A one-dimensional cluster A₃BC with contact forces

The real line holds three bosons A of mass 1, one particle B of mass 1 and one particle C of mass 2. H = Σpᵢ²/2mᵢ + Σgᵢⱼδ(xᵢ − xⱼ) over ten pairs (ħ = 1), where g(AA) = −1, g(AB) = −4, g(AC) = −1 and g(BC) = −1. Is A₃BC stable, and where is the bottom E of its spectrum?

Decimal bounds, including those on the margin of stability, are rounded outwards (lower ones down, upper ones up). Percentages come from the printed bounds.

A pair of reduced mass μ has the cusp exp(−κ|x|), with κ = −μg: κ(AA) = 1 × 1/2 = 1/2, κ(AB) = 4 × 1/2 = 2, κ(AC) = 1 × 2/3 = 2/3 and κ(BC) = 1 × 2/3 = 2/3. So A₂ is bound at −½ × 1/2 × 1 = −1/4, AB is bound at −½ × 2 × 4 = −4, AC is bound at −½ × 2/3 × 1 = −1/3 and BC is bound at −½ × 2/3 × 1 = −1/3.

Hall–Post: the internal kinetic energy is the sum of the pairs' relative ones with weights (mᵢ + mⱼ)/6, and each weight divides that pair's energy. That gives E ≥ −3 × (1/4)/(1/3) − 3 × 4/(1/3) − 3 × (1/3)/(1/2) − (1/3)/(1/2) = −491/12 ≥ −40.9167.

Barta: E is at least the least Hψ/ψ of any positive ψ. The product ψ of the ten cusps cancels every δ, and decays in each gap at the rate a = Σκ of the pairs spanning it. With vᵢ = −∂ᵢ ln ψ/mᵢ, the ten orderings up to reflection have
ordering | a | v | Hψ/ψ = −Σ½mv² | probability
AAABC | 11/3, 19/3, 8, 8/3 | −11/3, −8/3, −5/3, 16/3, 4/3 | −83/3 | 0.1013
AAACB | 11/3, 19/3, 8, 20/3 | −11/3, −8/3, −5/3, 2/3, 20/3 | −103/3 | 0.0405
AABAC | 11/3, 19/3, 5, 8/3 | −11/3, −8/3, 4/3, 7/3, 4/3 | −47/3 | 0.1621
AABCA | 11/3, 19/3, 5, 11/3 | −11/3, −8/3, 4/3, 2/3, 11/3 | −55/3 | 0.1179
AACAB | 11/3, 19/3, 19/3, 20/3 | −11/3, −8/3, 0, −1/3, 20/3 | −293/9 | 0.0512
AACBA | 11/3, 19/3, 19/3, 11/3 | −11/3, −8/3, 0, 8/3, 11/3 | −185/9 | 0.0931
ABAAC | 11/3, 19/3, 5, 8/3 | −11/3, −8/3, 4/3, 7/3, 4/3 | −47/3 | 0.1621
ABACA | 11/3, 19/3, 5, 11/3 | −11/3, −8/3, 4/3, 2/3, 11/3 | −55/3 | 0.1179
ACAAB | 11/3, 5, 19/3, 20/3 | −11/3, −2/3, −4/3, −1/3, 20/3 | −91/3 | 0.0648
BAAAC | 20/3, 19/3, 5, 8/3 | −20/3, 1/3, 4/3, 7/3, 4/3 | −83/3 | 0.0891
The least value, in AAACB, proves E ≥ −103/3 ≥ −34.3334. The probabilities go as 1/Πa, and averaging with their unrounded values gives E ≤ −21.6075.

The v need not be a gradient. Squaring ∂ᵢ + mᵢvᵢ proves E ≥ −max Σ½mv² whenever the separation speeds of two neighbours, before and after their exchange, add up to at least −2g: 2 for AA, 8 for AB, 2 for AC and 2 for BC. The optimum rounds to this, with v reversed and negated in mirror images.
ordering | v | Σ½mv²
AAABC | −3.55, −2.55, −1.55, 4.17, 1.73 | 22.4411
AAACB | −3.22, −2.22, −1.22, 0.74, 5.18 | 22.3564
AABAC | −4.23, −3.23, 0.65, 2.93, 1.93 | 22.3915
AABCA | −4.05, −3.05, 1.17, 0.98, 3.98 | 22.41755
AACAB | −3.18, −2.18, −0.06, −0.02, 5.47 | 22.39665
AACBA | −3.63, −2.63, −0.16, 2.03, 4.54 | 22.43875
ABAAC | −4.81, −2.67, 1.45, 2.45, 1.79 | 22.3891
ABACA | −4.7, −2.34, 1.44, 0.97, 3.63 | 22.34895
ACAAB | −3.16, −0.82, −0.94, 0.06, 5.7 | 22.3538
BAAAC | −5.94, −0.08, 0.92, 1.92, 1.58 | 22.4078
In AABAC, for instance, AA has 2 × 1 = 2, AB has 3.88 + 4.12 = 8 with ABAAC, BA has 2.28 + 5.72 = 8 with AAABC and AC has −1 + 3 = 2 with AABCA. Hence E ≥ −22.4411.

For an upper bound, let the rate in a gap depend freely on the two groups that it separates: a = 4 for A–A₂BC, 6 for B–A₃C, 3.3 for C–A₃B, 6.6 for A₂–ABC, 6.5 for AB–A₂C, 5.6 for AC–A₂B and 7.8 for BC–A₃.
ordering | probability, rounded to sum to 1 | v | Σ½mv² | contacts Σga
AAABC | 0.0996 | −4, −2.6, −1.2, 4.5, 1.65 | 24.95 | −4 − 6.6 − 31.2 − 3.3 = −45.1
AAACB | 0.0547 | −4, −2.6, −1.2, 0.9, 6 | 30.91 | −4 − 6.6 − 7.8 − 6 = −24.4
AABAC | 0.1387 | −4, −2.6, 1, 2.3, 1.65 | 17.25 | −4 − 26.4 − 22.4 − 3.3 = −56.1
AABCA | 0.1144 | −4, −2.6, 1, 0.8, 4 | 20.52 | −4 − 26.4 − 5.6 − 4 = −40
AACAB | 0.0657 | −4, −2.6, 0.05, 0.5, 6 | 29.51 | −4 − 6.6 − 6.5 − 24 = −41.1
AACBA | 0.0986 | −4, −2.6, 0.05, 2.5, 4 | 22.51 | −4 − 6.6 − 6.5 − 16 = −33.1
ABAAC | 0.1408 | −4, −2.5, 0.9, 2.3, 1.65 | 16.90 | −16 − 26 − 5.6 − 3.3 = −50.9
ABACA | 0.1162 | −4, −2.5, 0.9, 0.8, 4 | 20.17 | −16 − 26 − 5.6 − 4 = −51.6
ACAAB | 0.0774 | −4, −0.8, −0.9, 0.5, 6 | 27.17 | −4 − 5.6 − 6.5 − 24 = −40.1
BAAAC | 0.0939 | −6, −0.5, 0.9, 2.3, 1.65 | 23.90 | −24 − 6.5 − 5.6 − 3.3 = −39.4
The unrounded entries give E ≤ −21.9684, and sums of 3, 8 and 24 such functions, with identical particles told apart and then symmetrized, give −22.0127, −22.1090 and −22.1346 (2.9 s).

Against E ≤ −22.1346, relative gaps are 85% for Hall–Post, 55% for Barta and 1.2% for the unrounded v, whose bound is −22.3953 (20 ms). Uncertified, the optimum's multipliers (and the trial state) give probability 0.116 (0.131) to AABAC, 0.115 (0.129) to ABAAC and 0.113 (0.117) to ABACA, the trial state's three likeliest orderings, while ⟨δ⟩ is 1.81 (1.86) for AA, 2.66 (2.60) for AB, 1.80 (1.82) for AC and 2.04 (1.97) for BC.

The same bound on the fragments gives thresholds of at least −17.6667 for C + A₃B, at least −12.7246 for A + A₂BC, at least −10.1720 for AC + A₂B, at least −5.6536 for A₂ + ABC, at least −5.2223 for AB + A₂C, at least −2.9163 for B + A₃C and −4/3 for BC + A₃. So A₃BC is stable, by at least 4.4679, or about 20% of |E|.